The Hartree–Fock weight in CuCO⁺, from energy moments

CuCO⁺ is linear, in the order Cu–C–O along z. It has Cu–C = 1.92 Å and C–O = 1.12 Å. Ĥ is the Coulomb Hamiltonian of 10 electrons (32 more are frozen) in 9 orbitals: 1δ⁴ 4π⁴ 11σ² of Hartree–Fock (RHF) in def2-TZVP, and the span of their 4 most occupied MP2 natural virtuals. Its rounded integrals define a finite-basis problem, not the continuum one. Energies are in mEh, with totals counted from E(RHF) = −1751.491 Eh. The Fock levels are 1δ −793 (100% on Cu), 4π −785 (94% on Cu), 11σ −743 (76% on Cu), 5π 1244 and 2δ 1501. Percentages are uncertified weights of orbitals on atoms and, below, of vectors in excitations i → a of the RHF determinant (only the largest are listed).

ψ is the lowest of 1368 ¹A₁ states (in C₂v), with energy E₀. Bound w = |⟨Φ|ψ⟩|², for the RHF determinant Φ, from its Lanczos coefficients a_k (diagonal) and b_k, which encode its energy moments, and a sharp floor under the second level. Bounds are rounded outwards. Widths are taken from the printed bounds; other table entries, intermediate steps and diagnostics use unrounded values.

As exceptions, (V/D)² and the share of the slack come from the printed numbers.

The second ¹A₁ level (97% 4π → 5π), rounded down, is β = 1310. A verified Cholesky factorization of Ĥ − β plus a rank-one term proves that only ψ lies below it (this step needs the whole matrix, and is not timed below). So w is Φ's whole weight below 1310. These are the heaviest excitations in ψ, each with the norm V and mean energy D of its part of ĤΦ, and the first-order weight (V/D)² (all uncertified):
excitation | coupling V | energy D | (V/D)² | weight in ψ
1δ 4π → 5π 2δ | 586 | 4258 | 0.019 | 0.013
4π² → 5π² | 383 | 3676 | 0.011 | 0.0073
1δ² → 2δ² | 429 | 4207 | 0.010 | 0.0072
1δ² 4π² → 5π² 2δ² | 0 | – | 0 | 0.00031
1δ³ 4π → 5π 2δ³ | 0 | – | 0 | 0.00015

Their V² make up nearly all of the variance, b₁² = 823.53². With a₁ = 0, Cantelli's inequality gives w ≥ 1310²/(1310² + 823.53²) ≈ 0.716. Next, a₂ = 5073.64, so the Ritz values are 2536.82 ∓ √(2536.82² + 823.53²) = −130.32 and 5203.96. As E₀ is below the first, averaging (Ĥ − 5203.96)² in Φ gives w ≤ (823.53² + 5203.96²)/5334.28² ≈ 0.976 (Gauss). For the other side, the pivots of the Lanczos matrix minus β start from d₁ = −1310, with d₂ = 5073.64 − 1310 + 823.53²/1310 = 4281.4. Closing the chain with a* = β + b₂²/d₂ = 1310 + 1694.56²/4281.4 = 1980.7 makes β an eigenvalue, with the levels −173.3, 1310 and 5917.6 (Gauss–Radau) and the lowest eigenvector (1, −0.2104, 0.1655). No spectrum with these moments has less weight below β (Chebyshev–Markov–Stieltjes), so w ≥ 1/(1 + 0.2104² + 0.1655²) ≈ 0.933.

Repeating this for 7 steps (6 ms to find a_k and b_k), the lowest levels also enclose E₀ (Lehmann, Ritz). The last column uses the uncertified w = 0.97109:
k | a_k | b_k | d_k | a* | E₀ ≥ | E₀ ≤ | w ≥ | w ≤ | width/(1 − w)
1 | 0 | 824 | −1310 | 792 | −517.8 | 0 | 0.716 | 1 | 9.8
2 | 5074 | 1695 | 4281 | 1981 | −173.3 | −130.3 | 0.933 | 0.976 | 1.5
3 | 9573 | 2805 | 7592 | 2346 | −142.0 | −137.9 | 0.9669 | 0.9719 | 0.17
4 | 10904 | 4772 | 8558 | 3971 | −139.37 | −138.60 | 0.9703 | 0.9715 | 0.042
5 | 8473 | 4613 | 4501 | 6037 | −139.10 | −138.82 | 0.97075 | 0.97123 | 0.017
6 | 12216 | 2753 | 6179 | 2537 | −138.949 | −138.910 | 0.971025 | 0.971108 | 0.0029
7 | 10707 | 3997 | 8170 | 3265 | −138.9232 | −138.9170 | 0.971081 | 0.971097 | 0.00055

At k = 3, 84% of the slack is in the lower bound, whose spectrum puts 0.0072 at 1310. The true second level has no weight, and the heaviest excited levels have 0.00067 at 2344 (60% 1δ → 2δ), 0.024 at 4670 (44% 1δ 4π → 5π 2δ) and 0.00072 at 8774 (23% 1δ² 4π² → 5π² 2δ²), uncertified. Lowering β to 586 or 151 would leave w ≥ 0.956 or 0.896. Knowing E₀ = −138.92 would give Eckart's w ≥ 1310/1448.92 ≈ 0.904, and Gordon's w ≤ 1/(1 + (138.92/823.53)²) ≈ 0.973, and then [0.9667, 0.9714] at k = 2, [0.97068, 0.97118] at k = 3 and [0.97097, 0.97111] at k = 4.

Varying C–O, with new orbitals each time:
C–O | b₁ | a₂ | b₂ | β | w ≥ (Cantelli) | w at k = 2 | w later | heaviest excitation
1.00 Å | 841 | 5141 | 1738 | 1336 | 0.716 | [0.931, 0.976] | [0.9697, 0.9710] at k = 4 | 1.3% 1δ 4π → 5π 2δ
1.12 Å | 824 | 5074 | 1695 | 1310 | 0.716 | [0.933, 0.976] | [0.9669, 0.9719] at k = 3 | 1.3% 1δ 4π → 5π 2δ
1.20 Å | 759 | 4861 | 1534 | 1250 | 0.730 | [0.940, 0.978] | [0.9702, 0.9742] at k = 3 | 1.2% 1δ 4π → 5π 2δ
1.30 Å | 520 | 3457 | 1504 | 318 | 0.271 | [0.737, 0.979] | [0.9497, 0.9523] at k = 6 | 3.7% 4π² → 5π²